Rydberg blockade on a king's graph with vacancies (18 atoms), at detuning Δ = 0.5

18 atoms sit on a square grid of spacing 1 (dots are empty):
  1  2  .  3  4  5
  6  .  7  8  .  .
  9 10 11  . 12 13
 14 15 16 17  . 18
A radius of 1.6 blockades 33 pairs. No such pair may be doubly excited. In units of half the Rabi frequency, H = −Σ σˣᵢ − Δk on the allowed configurations, where k counts excited atoms and Δ = 0.5. Bound the lowest energy E₀.

Bounds, including those on Hψ/ψ, ⟨k⟩ and the cliques' levels, are rounded outwards (lower ones down, upper ones up). Widths come from the printed bounds.

Keeping the blockade only inside the cliques {1,2,6}, {3,7,8}, {4,5}, {9,10,14,15}, {11,16,17}, {12,13,18} enlarges the space, which can only lower the energy. Each clique is then a superatom whose drive grows as √size, with lowest level −(0.5 + √(0.25 + 4×4))/2 > −2.266, −(0.5 + √(0.25 + 4×3))/2 = −2 and −(0.5 + √(0.25 + 4×2))/2 > −1.687, so E₀ ≥ −2.266 − 4×2 − 1.687 = −11.953.

Off-diagonal elements are ≤ 0, so E₀ ≥ min Hψ/ψ for any ψ > 0 (Barta). The N(k) configurations with k excitations leave at most F(k) atoms free to be excited. Take ψ = 0.67ᵏ. Then Hψ/ψ (last column) is lowest for an excited set that leaves the most free:
k | N | such a set | its free atoms | F | −k/0.67 − 0.5k − 0.67F ≥
0 | 1 | {} | {1…18} | 18 | −12.06
1 | 18 | {5} | {1,2,3,6…18} | 16 | −12.72
2 | 120 | {1,5} | {3,7…18} | 13 | −12.7
3 | 380 | {1,3,5} | {9…18} | 10 | −12.68
4 | 600 | {1,3,5,13} | {9,10,11,14,15,16,17} | 7 | −12.67
5 | 442 | {1,3,5,13,17} | {9,10,14,15} | 4 | −12.65
6 | 118 | {1,3,5,9,11,12} | {} | 0 | −11.96
So this ψ gives E₀ ≥ −12.72. From above, ψ = 0.7ᵏ weights the rows by N×0.49ᵏ ≈ 1, 8.82, 28.8, 44.7, 34.6, 12.5, 1.63. The unrounded weights give ⟨k⟩ ≥ 3.113, so E₀ ≤ −(0.5 + 2/0.7)⟨k⟩ ≤ −10.45.

Now let ψ be any function of k. Barta gives E₀ ≥ −12.63 if every ratio r(k) = ψ(k+1)/ψ(k) has F(k)r(k) ≤ 12.63 − 0.5k − k/r(k−1). Rounding each down:
  r(0) = 12.63/18 → 0.7016
  r(1) = (12.63 − 0.5 − 1/0.7016)/16 → 0.669
  r(2) = (12.63 − 1 − 2/0.669)/13 → 0.6646
  r(3) = (12.63 − 1.5 − 3/0.6646)/10 → 0.6616
  r(4) = (12.63 − 2 − 4/0.6616)/7 → 0.6548
  r(5) = (12.63 − 2.5 − 5/0.6548)/4 → 0.6235
and finally 12.63 − 3 − 6/0.6235 ≈ 0.0069 ≥ 0. This is a tridiagonal eigenproblem with squared off-diagonals (k+1)F(k) = 18, 32, 39, 40, 35, 24. Rayleigh's upper bound replaces F(k) by its mean (k+1)N(k+1)/N(k), giving 18, 2²×120/18 ≈ 26.7, 3²×380/120 ≈ 28.5, 4²×600/380 ≈ 25.3, 5²×442/600 ≈ 18.4, 6²×118/442 ≈ 9.61.

Barta's and Rayleigh's bounds, each optimized separately, with parameters counted after symmetry and widths relative to the 7.7955 that driving provably gains below −3:
  ψ(k), from the two tridiagonal eigenvalues (6 parameters): [−12.6294, −10.4761], 28%
  a factor per excited atom (17 parameters, 0.2 s): [−11.9268, −10.7536], 15%
  × a function of k (22 parameters, 0.1 s): [−11.7216, −10.7577], 12%
  × a factor per free atom (35 parameters, 0.4 s): [−11.0208, −10.7925], 2.9%
  × pair factors at distance 2 in the blockade graph (68 parameters, 1 s): [−10.9493, −10.7933], 2.0%
  eigenvector (all 1679 configurations): [−10.7956, −10.7955]

Elsewhere ψ(k) gives [−4.00, −3.66] at Δ = −4, [−10.95, −9.07] at Δ = 0, [−18.79, −16.17] at Δ = 2 and [−121.19, −120.48] at Δ = 20. For large Δ the ends approach −6Δ − 24/Δ and −6Δ − 9.61/Δ.